Quantum Max Cut on a graph with 6 vertices and 11 edges

On 6 qubits, hᵢⱼ = (1 − SWAPᵢⱼ)/2 projects on a singlet. Bound the top eigenvalue λ of Σ hᵢⱼ over the 11 edges 1–2, 1–3, 1–4, 2–3, 2–5, 3–4, 3–5, 3–6, 4–5, 4–6, 5–6.

Bounds are rounded outwards (lower ones down, upper ones up). Percentages come from the printed bounds, and the share of λ that the matching achieves is rounded down.

Any state's score bounds λ from below. A maximum cut, {1,5,6} | {2,3,4}, misses 2–3, 3–4, 5–6, and scores 8/2 as a product state. Singlets on the matching 1–4, 2–5, 3–6 leave 1/4 on the other edges, and score 3 + 8/4 = 5.

From above, a star of d edges has Σh ≤ (d+1)/2, so the positive parts of 2⟨h⟩ − 1 form a fractional matching. Its dual, yᵢ + yⱼ ≥ 1 with y = 1/2 on every vertex, gives λ ≤ (11 + 3)/2 = 7.

Squares of Hermitian operators are nonnegative, and expand by h² = h and {hᵢⱼ, hᵢₖ} = (hᵢⱼ + hᵢₖ − hⱼₖ)/2. Images are under (1 2)(4 5).
  (8 − 4(h₁₂ + h₁₃) − 5h₁₄)² = 64 − 30(h₁₂ + h₁₃) − 35h₁₄ − 8h₂₃ − 10(h₂₄ + h₃₄), weight 10, 2 images
  (5 − 2(h₁₃ + h₂₃ + h₃₄ + h₃₅) − 3h₃₆)² = 25 − 7(h₁₃ + h₂₃ + h₃₄ + h₃₅) − 9h₃₆ − 2(h₁₂ + h₁₄ + h₁₅ + h₂₄ + h₂₅ + h₄₅) − 3(h₁₆ + h₂₆ + h₄₆ + h₅₆), weight 31
  (8 − 4(h₁₄ + h₄₅ + h₄₆) − 3h₃₄)² = 64 − 26(h₁₄ + h₄₅ + h₄₆) − 21h₃₄ − 6(h₁₃ + h₃₅ + h₃₆) − 8(h₁₅ + h₁₆ + h₅₆), weight 11, 2 images
  (6 − 4h₃₆ − 3(h₄₆ + h₅₆))² = 36 − 20h₃₆ − 16.5(h₄₆ + h₅₆) − 6(h₃₄ + h₃₅) − 4.5h₄₅, weight 14
  (3 − 2(h₁₂ + h₁₃ + h₂₃))² = 9 − 6(h₁₂ + h₁₃ + h₂₃), weight 6
The weighted sum is ≥ 0, with constant 2×10×64 + 31×25 + 2×11×64 + 14×36 + 6×9 = 4021. Dropping non-edges, each coefficient of −h should reach 698:
  1–2: 2×10×30 + 31×2 + 6×6 = 698
  1–3, 2–3: 10×30 + 10×8 + 31×7 + 11×6 + 6×6 = 699
  1–4, 2–5: 10×35 + 31×2 + 11×26 = 698
  3–4, 3–5: 10×10 + 31×7 + 11×21 + 11×6 + 14×6 = 698
  3–6: 31×9 + 2×11×6 + 14×20 = 691, short by 7
  4–5: 31×2 + 2×11×26 + 14×4.5 = 697, short by 1
  4–6, 5–6: 31×3 + 11×26 + 11×8 + 14×16.5 = 698
Since h ≤ 1, λ ≤ (4021 + 8)/698 < 5.7723.

Diagonalization certifies 5.58870 ≤ λ ≤ 5.58871. Measured from the lower end, the stars are 25% off and these squares 3.3%. At level k of a hierarchy, a semidefinite program finds the best sum of squares of degree-k polynomials in Paulis or swaps:
  Pauli level 1 (9 moments): λ ≤ 6.7783, 21% off
  swap level 1 (34 moments): λ ≤ 5.58871, <0.001% off
  Pauli level 2 (34 moments): λ ≤ 5.58871, <0.001% off
  swap level 2 (43 moments, 0.2 s): λ ≤ 5.58871, <0.001% off

Total spin 3 scores 0. For each lower total spin S, the top eigenvalue, and its bound from swap level 1 with ⟨hS²⟩ = S(S+1)⟨h⟩ imposed:
  S = 2, irrep [5,1], dimension 6 − 1 = 5: 3; bound 3.001
  S = 1, irrep [4,2], dimension 15 − 6 = 9: x/2 ≈ 4.809, where x² − 17x + 71 = 0; bound 4.810
  S = 0, irrep [3,3], dimension 20 − 15 = 5: x/2 ≈ 5.589, where x³ − 26x² + 219x − 596 = 0; bound 5.589
Only S = 0 has a bound reaching λ.

By the printed squares alone, the matching achieves 5/5.7723 ≥ 86.6% of λ.